A Landau-level droplet of four spin-polarized fermions at L = 10 with Coulomb repulsion: bounds from smaller clusters

Four spin-polarized fermions in the plane are restricted to one Landau level, with orbitals of angular momentum 0, 1, 2, … and total angular momentum L = 10, which leaves 5 states. A pair of relative angular momentum m (odd) has the energy V_m = (2m − 1)!!/(2m)!!, which is 1/r in the lowest level, scaled. Bound the least interaction energy E.

After allowing for any numerical error, bounds are rounded outwards (lower ones down, upper ones up), the certificate's constant down, and the first term of each S(x) up. Gaps come from the printed numbers.

The energy is Σ V_m n_m, where n_m ≥ 0 is the mean number of pairs with that m, so conditions on the n_m bound it from below. The m of the 6 pairs sum to 4/2 times the part of L that isn't in the centre of mass, so Σ m n_m ≤ 4·10/2 = 20, a mean m ≤ 10/3. The optimum, on the convex hull of V_m, is n₃ = 5 and n₅ = 1, with V₃ = 5/16 and V₅ = 63/256, so E ≥ 5·(5/16) + 1·(63/256) → 1.808.

The guiding-centre structure factor at wave number √x is a mean square. Averaged over directions, that says S(x) = 2 exp(x/2) + Σ n_m L_m(x) ≥ 0, with Laguerre's L_m. With the first term rounded up, that optimum has S(1) ≈ 3.3 + 5·(−0.667) + 1·(−0.467) ≈ −0.5. Imposing it at 19 points up to x = 5 gives 1.877, at n₁ ≈ 0.395, n₃ ≈ 4.91 and n₇ ≈ 0.697 (rounded afterwards). The rounded certificate is V_m ≥ 0.5475 − 0.0475 m + 0.139 L_m(1) for m = 1, 3, …, 9, so E ≥ 6·0.5475 − 0.0475·20 − 0.139·3.3 ≥ 1.876. The unrounded certificate, which isn't printed, proves the stronger 1.877.

Clusters give another bound. Let e_k(M) be the least energy of k particles with angular momentum M. Any k of the four have the same energy per pair as the whole, and a mean internal M ≤ 10(k − 1)/3, so the lower convex hull of e_k over all M ≤ 10 bounds that energy. Only M near the mean are listed, but the hull also takes in the others, bounded by diagonalization or by the hull for k − 1.
k = 3, mean M ≤ 20/3: for M = 3 to 10, e₃ ≥ 1.3593, 1.3593, 1.1916, 1.0056, 1.0056, 0.9651, 0.8085, 0.8085. The one internal state at M = 6 has (9 V₁ + 30 V₃ + 9 V₅)/16. The hull rests on M = 6 and 9, so E ≥ (6/3)·[(7/9)·1.0056 + (2/9)·0.8085] ≥ 1.923.

From above, the best single configuration, in the orbitals 1, 2, 3, 4, has n₁, n₃, …, n₉ ≈ 1.83, 2.14, 1.48, 0.55, 0 and, from all its unrounded n_m, E ≤ 2.063. Diagonalization gives 1.54, 2.55, 1.32, 0.55, 0.04 and E ≤ 2.015.
bound | largest matrix | E ≥ | gap/2.015 | time
pairs | 1 | 1.808 | 10% | –
pairs and S(x) | 1 | 1.877 | 6.8% | 1 ms
k = 3 | 8 | 1.923 | 4.6% | 10 ms

For L = 7 to 12, the best of these methods, rerun at each L, put E in [2.325, 2.514], [2.168, 2.362], [2.011, 2.184], [1.923, 2.015], [1.835, 2.015], [1.748, 1.902].